Two qubits, and one mode with rotating-wave coupling

With Pauli matrices X, Y, Z and an untruncated oscillator a, in units of a's quantum,
H = 0.25(Z₁ + Z₂) + a†a + [(0.8X₁ − 0.8iY₁ + 0.4X₂ − 0.4iY₂)a† + h.c.].
Bound the ground energy E from below, by sums of squares and by constraints on the ground state's moments.

Bounds are rounded outwards (lower ones down, upper ones up). Gaps and percentages come from the printed numbers.

H is real and commutes with Z₁Z₂(−1)^(a†a). A Ritz state with up to 2 quanta gives E ≤ −1.902317, which is S ≈ 1.40 below the uncoupled level at −0.500. Dropping the square A†A with A = 0.8X₁ − 0.8iY₁ + 0.4X₂ − 0.4iY₂ + a leaves −1.6 − 1.03Z₁ − 0.07Z₂ − 0.64(X₁X₂ + Y₁Y₂), so E ≥ −3.2000, a gap of 0.93 S.

Any other squares A†A may be dropped too, if what remains acts on the qubits alone. Letting A combine a, a† and qubit operators of the same symmetry gives −2.2130, closing 76% of that gap. Further terms in A, the best pair first, with the runners-up in brackets:
Z₁a and Z₁a†: −1.9270, 98% closed (in their place, the pair with Z₂a would reach about −2.0912 and that with Z₁Z₂a −2.2061).
Z₂a and Z₂a†: −1.90263, 99.98% closed (in their place, the pair with Z₁Z₂a would reach about −1.90263 and that with X₁X₂a −1.92237).

Pruned and rounded, such a certificate is H = R + Σ Qᵢⱼvᵢ†vⱼ, with Q positive semidefinite and given by its lower triangle:
v = (X₁, iY₁, X₂, iY₂, a, a†, Z₁a, Z₁a†, Z₂a, Z₂a†),
Q = [0.494; 0.025, 0.494; 0.019, −0.071, 0.238; −0.071, 0.019, −0.043, 0.238; 0.25, −0.25, 0.167, −0.167, 0.377; 0.182, 0.182, 0.067, 0.067, 0, 0.207; −0.173, 0.173, 0.003, −0.003, −0.152, 0, 0.139; 0.195, 0.195, −0.003, −0.003, 0, 0.152, 0, 0.15; −0.005, 0.005, −0.083, 0.083, −0.08, 0, −0.019, 0, 0.052; 0.005, 0.005, 0.083, 0.083, 0, 0.08, 0, 0.019, 0, 0.075].
Expanding reproduces H's terms with oscillators, for example:
X₁a: 0.25 + 0.182 + 0.173 + 0.195 = 0.8
iY₁a: 0.173 + 0.195 + 0.25 + 0.182 = 0.8
X₂a: 0.167 + 0.067 + 0.083 + 0.083 = 0.4
iY₂a: 0.083 + 0.083 + 0.167 + 0.067 = 0.4
a†a: 0.377 + 0.207 + 0.139 + 0.15 + 0.052 + 0.075 = 1
X₁Z₂a: −0.005 + 0.005 = 0
iY₁Z₂a: −0.005 + 0.005 = 0
Z₁X₂a: 0.003 − 0.003 = 0
iZ₁Y₂a: 0.003 − 0.003 = 0
Z₁a†a: −2·0.152 + 2·0.152 = 0
What remains is R = −1.896 − 0.004(Z₁ − Z₂) − 0.038(X₁X₂ + Y₁Y₂ + Z₁Z₂), whose lowest eigenvalue gives E ≥ −1.935. This short version closes 97% of the first gap.

Allowing every A that is linear in the oscillator is the same as minimizing ⟨H⟩ over moments of degree 2 with all ⟨A†A⟩ ≥ 0, and gives −1.90263. An eigenstate also has ⟨[H, O]⟩ = 0.
A ground state has ⟨O†[H, O]⟩ ≥ 0 as well, since O cannot lower its energy. One case limits the fourth moment:
O = a²: ⟨1.6X₁a†²a − 1.6iY₁a†²a + 0.8X₂a†²a − 0.8iY₂a†²a + 2a†²a²⟩ ≤ 0.

In the table O runs over the products whose commutator fits the degree, and ⟨Oᵢ†[H, Oⱼ]⟩ is a positive matrix.
constraints | moments | lower bound | gap/S | time
degree 2: squares | 27 | −1.90263 | 2.2e-4 | 10 ms
and [H, O] | 27 | −1.90263 | 2.2e-4 | 20 ms
and O†[H, O] | 27 | −1.90263 | 2.2e-4 | 30 ms
degree 4: squares alone | 65 | −1.90263 | 2.2e-4 | 20 ms
and O†[H, O] for O = a² | 65 | −1.90263 | 2.2e-4 | 30 ms
and [H, O] | 65 | −1.90263 | 2.2e-4 | 30 ms
and O†[H, O] | 65 | −1.902330* | 9.3e-6 | 0.1 s
*Proved, but the solver was too inaccurate to tell whether these constraints give more.
Squares of degree 4 alone gain nothing, as their quartic terms cannot cancel. The solver's residuals are bounded with the ground state's ‖aᵏψ‖ ≤ 2.4ᵏ, which follows from taking those powers for O. Maximizing ⟨H⟩ under the last row's constraints gives E ≤ −1.812 with no trial state.

With ⟨H⟩ held below the Ritz bound, the sixth row encloses these moments of the equal mixture of ground states:
moment | first row's optimum (uncertified) | proved
⟨Z₁⟩ | 0.044 | [0.043, 0.045]
⟨Z₂⟩ | −0.078 | [−0.09, −0.07]
⟨X₁a⟩ | −0.620 | [−0.64, −0.61]
⟨iY₁a⟩ | −0.620 | [−0.64, −0.61]
⟨X₂a⟩ | −0.606 | [−0.62, −0.59]
⟨iY₂a⟩ | −0.606 | [−0.62, −0.59]
⟨a²⟩ | within 1e-4 of 0 | [−0.02, 0.02]
⟨a†a⟩ | 1.058 | [1.02, 1.10]